Diamagnetism and the Landau bound combined

(a) A particle in the plane has H = Π² + V, where Π = p − A and ħ = 2m = 1. The field curl A is B = 2, and V = 3r² + 2r. Enclose its lowest energy E₀ over all angular momenta.
(b) As in (a), with B = 4.
(c) As in (a), with B = 8.

Bounds are rounded outwards (lower ones down, upper ones up). Gaps and percentages come from the rounded numbers as printed.

(a) As [Π₁, Π₂] = iB, Π² − B is a square. By the diamagnetic inequality also Π² ≥ div W − W² for any radial field W, with div W = W′ + W/r. Mixing them in shares θ and 1 − θ gives H ≥ U = V + θB + (1 − θ)(div W − W²).

θ = 1 has U = 3r² + 2r + 2, and so E₀ ≥ 2.

θ = 0 with W = 5r/3 + 1/4 has
  U = 3r² + 2r + (−25r²/9 − 5r/6 + 157/48 + 1/(4r)) = 2r²/9 + 7r/6 + 157/48 + 1/(4r)
  r(U − 35/8) = 2r³/9 + 7r²/6 − 53r/48 + 1/4 = (r − 1/2)²(2r/9 + 7/18) + (r − 37/96)² + 13/3072 ≥ 0
so E₀ ≥ 35/8 = 4.375.

θ = 1/4 with W = 2r + 1/4 has
  U = 3r² + 2r + (1/4)·2 + (3/4)(−4r² − r + 63/16 + 1/(4r)) = 5r/4 + 221/64 + 3/(16r)
  r(U − 281/64) = 5r²/4 − 15r/16 + 3/16 = (5/4)(r − 3/8)² + 3/256 ≥ 0
so E₀ ≥ 281/64 > 4.3906.

Upper bound. Take A azimuthal, of size r. Radial states see the potential 4r² + 2r. The state ψ = e^(−a²r²/2) has ⟨rⁿ⁺²⟩/⟨rⁿ⟩ = (n + 2)/(2a²) and ⟨r⟩ = √π/(2a), and kinetic energy a². So ⟨H⟩ = a² + 4/a² + √π/a, which has a minimum near a = 1.52, and a = 3/2 gives E₀ ≤ 9/4 + 16/9 + 2√π/3 = 145/36 + 2√π/3 < 5.2095.

So 4.3906 ≤ E₀ ≤ 5.2095, a gap of 30% of ⟨Π²⟩ (2.75). Numerically (uncertified) E₀ ≈ 5.20631. On the same scale the lower bounds 2.0000, 4.3750 and 4.3906 miss it by 117%, 30% and 30%, and the upper by 0.12%.

(b) θ = 1 has U = 3r² + 2r + 4, and so E₀ ≥ 4.

θ = 0 with W = 5r/3 + 1/3 has
  U = 3r² + 2r + (−25r²/9 − 10r/9 + 29/9 + 1/(3r)) = 2r²/9 + 8r/9 + 29/9 + 1/(3r)
  r(U − 35/8) = 2r³/9 + 8r²/9 − 83r/72 + 1/3 = (r − 1/2)²(2r/9 + 37/48) + (49/144)(r − 9/14)² ≥ 0
so E₀ ≥ 35/8 = 4.375.

θ = 3/4 with W = 10r/3 + 2/3 has
  U = 3r² + 2r + (3/4)·4 + (1/4)(−100r²/9 − 40r/9 + 56/9 + 2/(3r)) = 2r²/9 + 8r/9 + 41/9 + 1/(6r)
  r(U − 16/3) = 2r³/9 + 8r²/9 − 7r/9 + 1/6 = (2/9)r(r − 1/2)² + (10/9)(r − 3/8)² + 1/96 ≥ 0
so E₀ ≥ 16/3 > 5.333.

Upper bound. Take A azimuthal, of size 2r. Radial states see the potential 7r² + 2r. The state ψ = e^(−a²r²/2) has ⟨rⁿ⁺²⟩/⟨rⁿ⟩ = (n + 2)/(2a²) and ⟨r⟩ = √π/(2a), and kinetic energy a². So ⟨H⟩ = a² + 7/a² + √π/a, which has a minimum near a = 1.71, and a = 5/3 gives E₀ ≤ 25/9 + 63/25 + 3√π/5 = 1192/225 + 3√π/5 < 6.362.

So 5.333 ≤ E₀ ≤ 6.362, a gap of 24% of ⟨Π²⟩ (4.29). Numerically (uncertified) E₀ ≈ 6.3536. On the same scale the lower bounds 4.000, 4.375 and 5.333 miss it by 55%, 46% and 24%, and the upper by 0.20%.

(c) θ = 1 has U = 3r² + 2r + 8, and so E₀ ≥ 8.

θ = 0 with W = 3r/2 + 1/4 has
  U = 3r² + 2r + (−9r²/4 − 3r/4 + 47/16 + 1/(4r)) = 3r²/4 + 5r/4 + 47/16 + 1/(4r)
  r(U − 25/6) = 3r³/4 + 5r²/4 − 59r/48 + 1/4 = (3/4)r(r − 1/3)² + (7/4)(r − 3/8)² + 1/256 ≥ 0
so E₀ ≥ 25/6 > 4.166.

θ = 9/10 with W = 5r + 1 has
  U = 3r² + 2r + (9/10)·8 + (1/10)(−25r² − 10r + 9 + 1/r) = r²/2 + r + 81/10 + 1/(10r)
  r(U − 351/40) = r³/2 + r² − 27r/40 + 1/10 = (r − 3/10)²(r/2 + 2/5) + (9/10)(r − 4/15)² ≥ 0
so E₀ ≥ 351/40 = 8.775.

Upper bound. Take A azimuthal, of size 4r. Radial states see the potential 19r² + 2r. The state ψ = e^(−a²r²/2) has ⟨rⁿ⁺²⟩/⟨rⁿ⟩ = (n + 2)/(2a²) and ⟨r⟩ = √π/(2a), and kinetic energy a². So ⟨H⟩ = a² + 19/a² + √π/a, which has a minimum near a = 2.14, and a = 11/5 gives E₀ ≤ 121/25 + 475/121 + 5√π/11 < 9.572.

So 8.775 ≤ E₀ ≤ 9.572, a gap of 9.9% of ⟨Π²⟩ (8.07). Numerically (uncertified) E₀ ≈ 9.5563. On the same scale the lower bounds 8.000, 4.166 and 8.775 miss it by 19%, 67% and 9.7%, and the upper by 0.19%.